A quantum dot of twelve unit cubes in two layers

Layer 1:
· A B · · ·
C D E F G H

Layer 2:
· · · · · ·
· I J K L ·

Layers are stacked along z, with x to the right and y up the page. Bound the lowest eigenvalue λ of the continuum −∇² in the union of A to L, with ψ = 0 on its surface. Where is the coarse lower bound's slack?

Bounds are rounded outwards (lower ones down, upper ones up). Gaps come from the printed bounds.

Enlarging the dot lowers λ, so the enclosing 6×2×2 box gives λ ≥ π²(1/36 + 1/4 + 1/4) ≥ 5.208. The ball of the same volume 12, with a radius just under 1.4203, lies lower too (Faber–Krahn), so λ ≥ π²/1.4203² ≥ 4.892. Along a wall-to-wall chord of length ℓ, the kinetic energy is at least π²/ℓ² per unit probability. Summed over the axis-parallel chords through a point, 1/ℓ² is 1/36 + 1/4 + 1/4 = 19/36 in D and E; 1/36 + 1/4 + 1 = 23/18 in F and G; 1/16 + 1/4 + 1 = 21/16 in I, J, K and L; 1/4 + 1/4 + 1 = 3/2 in A and B; 1/36 + 1 + 1 = 73/36 in C and H. So λ ≥ 19π²/36 ≥ 5.208.

A plane section, which costs at least its own lowest level (certified separately), can replace two of the chords. Each cube then pays for its section and for the chord normal to it.

normal | sections and their lower bounds | a cheapest cube | λ ≥
x | ADI, BEJ 9.58; FK, GL 12.33; C, H 19.73 | D: 9.58 + π²/36 | 9.85
y | CDEFGHIJKL 3.02; AB 12.33 | D: 3.02 + π²/4 | 5.48
z | ABCDEFGH 4.48; IJKL 10.48 | D: 4.48 + π²/4 | 6.94

The inscribed 4×1×2 box DEFGIJKL gives λ ≤ 21π²/16 ≤ 12.96. A better trial state mixes the normalized ground states of two boxes, each extended by zero: u₁ on DEFGIJKL (4×1×2, level 12.96) and u₂ on ABDE (2×2×1, level 14.81). Where they overlap, (∫uᵢuⱼ, ∫∇uᵢ·∇uⱼ) is (0.216, 1.21) for u₁u₂. These are rounded to the safe side, and ψ = 2u₁ + u₂ has ∫ψ² ≥ 5.864 and ∫|∇ψ|² ≤ 71.49, so λ ≤ 12.20.

Hersch's method gives each shared face its own number p, and adds p∫ψ² over that face to the energy on one side and −p∫ψ² on the other, which changes nothing in total. Each cube then separates into intervals with these Robin coefficients at their ends (∞ at walls), and λ is at least the lowest cube's level. The table gives each interval's two coefficients and its ground state, with rounded constants and coordinates measured within the cube, and adds up the exact levels, each rounded down.

cube | x ends: ground state | y | z | level ≥
A | (∞, −0.3): sin(1.35x) | (−1.4, ∞): sinh(1.14(1−y)) | (∞, ∞): sin(πz) | 1.82 − 1.31 + 9.86 = 10.37
B | (0.3, ∞): sin(1.74(1−x)) | (−1.7, ∞): sinh(1.55(1−y)) | (∞, ∞): sin(πz) | 3.03 − 2.42 + 9.86 = 10.47
C | (∞, −3): sinh(2.98x) | (∞, ∞): sin(πy) | (∞, ∞): sin(πz) | −8.91 + 9.86 + 9.86 = 10.81
D | (3, −0.2): sin(1.05x + 0.34) | (∞, 1.4): sin(2.15y) | (∞, 1.5): sin(2.17z) | 1.09 + 4.61 + 4.72 = 10.42
E | (0.2, 1.6): cos(1.13x − 0.18) | (∞, 1.7): sin(2.22y) | (∞, 1.1): sin(2.06z) | 1.27 + 4.94 + 4.24 = 10.45
F | (−1.6, 1.4): cosh(1.61(1−x) + 1.3) | (∞, ∞): sin(πy) | (∞, 0.4): sin(1.79z) | −2.59 + 9.86 + 3.20 = 10.47
G | (−1.4, 3): sinh(1.33(1−x) + 0.47) | (∞, ∞): sin(πy) | (∞, 0): sin(πz/2) | −1.76 + 9.86 + 2.46 = 10.56
H | (−3, ∞): sinh(2.98(1−x)) | (∞, ∞): sin(πy) | (∞, ∞): sin(πz) | −8.91 + 9.86 + 9.86 = 10.81
I | (∞, −0.1): sin(1.50x) | (∞, ∞): sin(πy) | (−1.5, ∞): sinh(1.29(1−z)) | 2.26 + 9.86 − 1.66 = 10.46
J | (0.1, 1): cos(0.929x − 0.11) | (∞, ∞): sin(πy) | (−1.1, ∞): sinh(0.553(1−z)) | 0.86 + 9.86 − 0.31 = 10.41
K | (−1, 1.5): sinh(0.929(1−x) + 0.72) | (∞, ∞): sin(πy) | (−0.4, ∞): sin(1.26(1−z)) | −0.87 + 9.86 + 1.59 = 10.58
L | (−1.5, ∞): sinh(1.29(1−x)) | (∞, ∞): sin(πy) | (0, ∞): cos(πz/2) | −1.66 + 9.86 + 2.46 = 10.66

Hence λ ≥ 10.37, set by A, which beats the planes' 9.85. Subdividing tightens this. Each row below uses the optimal p on its grid for the lower bound, and Rayleigh–Ritz with piecewise triquadratic functions for the upper one. Graded parts grow as 1:3:5 from both ends.

parts per side | numbers p | functions | lower | upper | gap/upper | time
1 | 15 | 31 | 10.46 | 11.55 | 9.4% | 10 ms
2 equal | 204 | 471 | 10.70 | 11.36 | 5.8% | 40 ms
4 equal | 1968 | 4879 | 10.96 | 11.28 | 2.8% | 0.4 s
4 graded | 1968 | 4879 | 11.04 | 11.26 | 2.0% | 0.4 s
6 graded | 7020 | 17831 | 11.13 | 11.25 | 1.1% | 2.8 s

With undivided cubes, the best p makes all 12 levels equal, and their Lagrange multipliers act as probabilities. On the best trial state the 12 inequalities have a total slack of 11.25 − 10.46 ≈ 0.79. The shares, uncertified, are:

cube | multiplier | trial probability | slack
E | 32.3% | 34.3% | 47.2%
D | 23.1% | 23.2% | 30.4%
J | 13.2% | 13.3% | 4.9%
B | 8.7% | 7.1% | 6.7%
I | 7.2% | 6.8% | 4.0%
A | 7.4% | 6.0% | 3.6%
F | 4.1% | 4.8% | 2.0%
K | 2.9% | 3.5% | 0.2%
C | 0.7% | 0.4% | 0.9%
the other three together | 0.4% | 0.6% | 0.1%